He₂³⁺ along a magnetic field of 4.7e9 T

Nuclei of charges 2 and 2 are fixed on the z axis at −0.025 and 0.025, at distances r₁ and r₂ from the electron. In atomic units the nonrelativistic electron has H = ½(p + A)² − 10000 − 2/r₁ − 2/r₂, with A = 10000(−y, x, 0), so B = 20000, and the lowest Landau level is at 0. In the 3D continuum, enclose E, the lowest level with L_z = 0.

Bounds, including those on constants and percentages, are rounded outwards (lower ones down, upper ones up), as are the least and greatest depths. Gaps and percentages come from the printed numbers.

A share 0.04 of p²/2 holds the united charge's level n = 1 at −8/0.04, and lowers the Landau level by 10000(1 − √0.96) ≈ 202.04, so E ≥ −403.

The Landau level n costs 20000n. Let Vₙ(z) be the attraction's element between levels 0 and n. A unit charge at the origin has V₀ = 100·g, with ζ = 100·|z| and g = √π exp(ζ²) erfc ζ. That peaks at √(10000π) ≤ 178, where (Vₙ/V₀)² = 1/4, 9/64 and 25/256 for n = 1, 2, 3, and falls as 1/|z| − 0.00005/|z|³. On n ≥ 1, a computed matrix norm gives 1/r ≤ 1.61n√B, so the attraction uses at most 4·1.61/√20000 ≤ 0.046 of those levels' cost. Completing the square on them puts E between the lowest levels of the 1D wells V₀ (of all the nuclei) and
  W = V₀ + Y/0.954,  Y = Σ Vₙχₙ over all n ≥ 1.
Freezing z gives χₙ = Vₙ/(20000n), and Schur's test allows the smoothed χₙ = (20000n + ½p_z²)⁻¹Vₙ. The table's Y is summed from unrounded Vₙ.
z | axial attraction | V₀ | V₁ | V₂ | frozen Y | smoothed Y
0 | 160 | 149 | 8.84 | 1.3 | 0.0040 | 0.0060
0.025 | ∞ | 394 | 178 | 130 | 2.8 | 1.4
0.0275 | 838 | 311 | 104 | 65 | 0.72 | 0.58
0.03 | 436 | 254 | 64.2 | 33 | 0.24 | 0.26
0.035 | 233 | 184 | 27.8 | 10 | 0.042 | 0.059
0.045 | 129 | 119 | 7.68 | 1.5 | 0.0030 | 0.0047
0.075 | 60.0 | 59.1 | 0.813 | 0.038 | 3.3e-5 | 3.8e-5
0.225 | 18.0 | 18.0 | 0.0188 | 6.1e-5 | 1.8e-8 | 1.8e-8

A well of given area binds most as a delta function. With V₀ ≤ min(178, 1/distance) per unit charge, V₀'s part above 120 has area at most 8 ln(712/120), and the frozen term adds 0.046, making 14.3 at most. So E ≥ −120 − 14.3²/2 ≥ −223.

The nodes of u″ = −q²u, q² = 2(depth + ε), count the levels below ε. Take ε = −139 with the frozen W's greatest depth in each step, and ε = −88 with V₀'s least. Start from u′(0) = 0, by symmetry, and carry q and u′/u unrounded.
z | greatest | q | final u′/u | least | q | final u′/u
0 to 0.012 | 180 | 9.06 | −0.988 | 149 | 11.0 | −1.47
0.012 to 0.018 | 233 | 13.7 | −2.13 | 178 | 13.4 | −2.58
0.018 to 0.022 | 303 | 18.1 | −3.48 | 231 | 16.9 | −3.76
0.022 to 0.025 | 397 | 22.7 | −5.08 | 301 | 20.6 | −5.10
0.025 to 0.028 | 397 | 22.7 | −6.73 | 297 | 20.4 | −6.45
0.028 to 0.032 | 299 | 17.9 | −8.24 | 220 | 16.2 | −7.71
0.032 to 0.038 | 222 | 12.9 | −9.71 | 157 | 11.7 | −8.96
0.038 to 0.047 | 159 | 6.32 | −11.0 | 110 | 6.63 | −10.2
0.047 to 0.06 | 112 | 7.35i | −12.1 | 78.3 | 4.40i | −11.4
0.06 to 0.09 | 78.6 | 11.0i | −13.2 | 47.6 | 8.99i | −13.6
Beyond 0.09 the depths 47.9 and 0 add a node if u′/u < −13.5 and −13.3. With 0 and 1 nodes in z > 0, −139 ≤ E ≤ −88.

With fine steps, and χ₁ to χ_N smoothed and used in the trial f(z)(|0⟩ + Σχₙ|n⟩):
N | lower | upper | gap/binding | seconds
0 | −112.25 | −112.08 | 0.15% | 0.5
1 | −112.224 | −112.165 | 0.053% | 0.6
3 | −112.217 | −112.187 | 0.027% | 0.6
10 | −112.214 | −112.195 | 0.017% | 0.6
40 | −112.213 | −112.196 | 0.015% | 0.5
Relative gaps use the electron's binding energy at the best upper bound, 112.196, or about 3050 eV. The adiabatic approximation, which keeps V₀ alone, has its level between −112.093 and −112.085. So the fine steps account for a gap of at most 0.0072%, and that approximation misses between 0.091% and 0.12% of the binding. The binding energy is overstated 3.6 times by the shared kinetic energy and 1.99 times by the delta-well inequality.

The adiabatic state has ⟨V₀⟩ ≈ 150 and √⟨z²⟩ ≈ 0.0620 (uncertified), and rms distance from the axis √(2/20000) ≈ 0.0100.

At spacing R the nuclei repel with 4/R:
R | E from | to | total from | to
0.0125 | −128.49 | −128.46 | 191.51 | 191.54
0.025 | −123.71 | −123.68 | 36.29 | 36.32
0.0375 | −118.01 | −117.98 | −11.35 | −11.31
0.05 | −112.22 | −112.19 | −32.22 | −32.19
0.075 | −101.62 | −101.60 | −48.29 | −48.26
0.1 | −92.80 | −92.78 | −52.80 | −52.78
0.2 | −70.96 | −70.95 | −50.96 | −50.95
So the total has a local minimum between R = 0.075 and 0.2. A lone He⁺ with L_z = 0 has its lowest level between −47.50 and −47.49, so at R = 0.1 the ion lies at least 5.28 below that and a distant bare nucleus.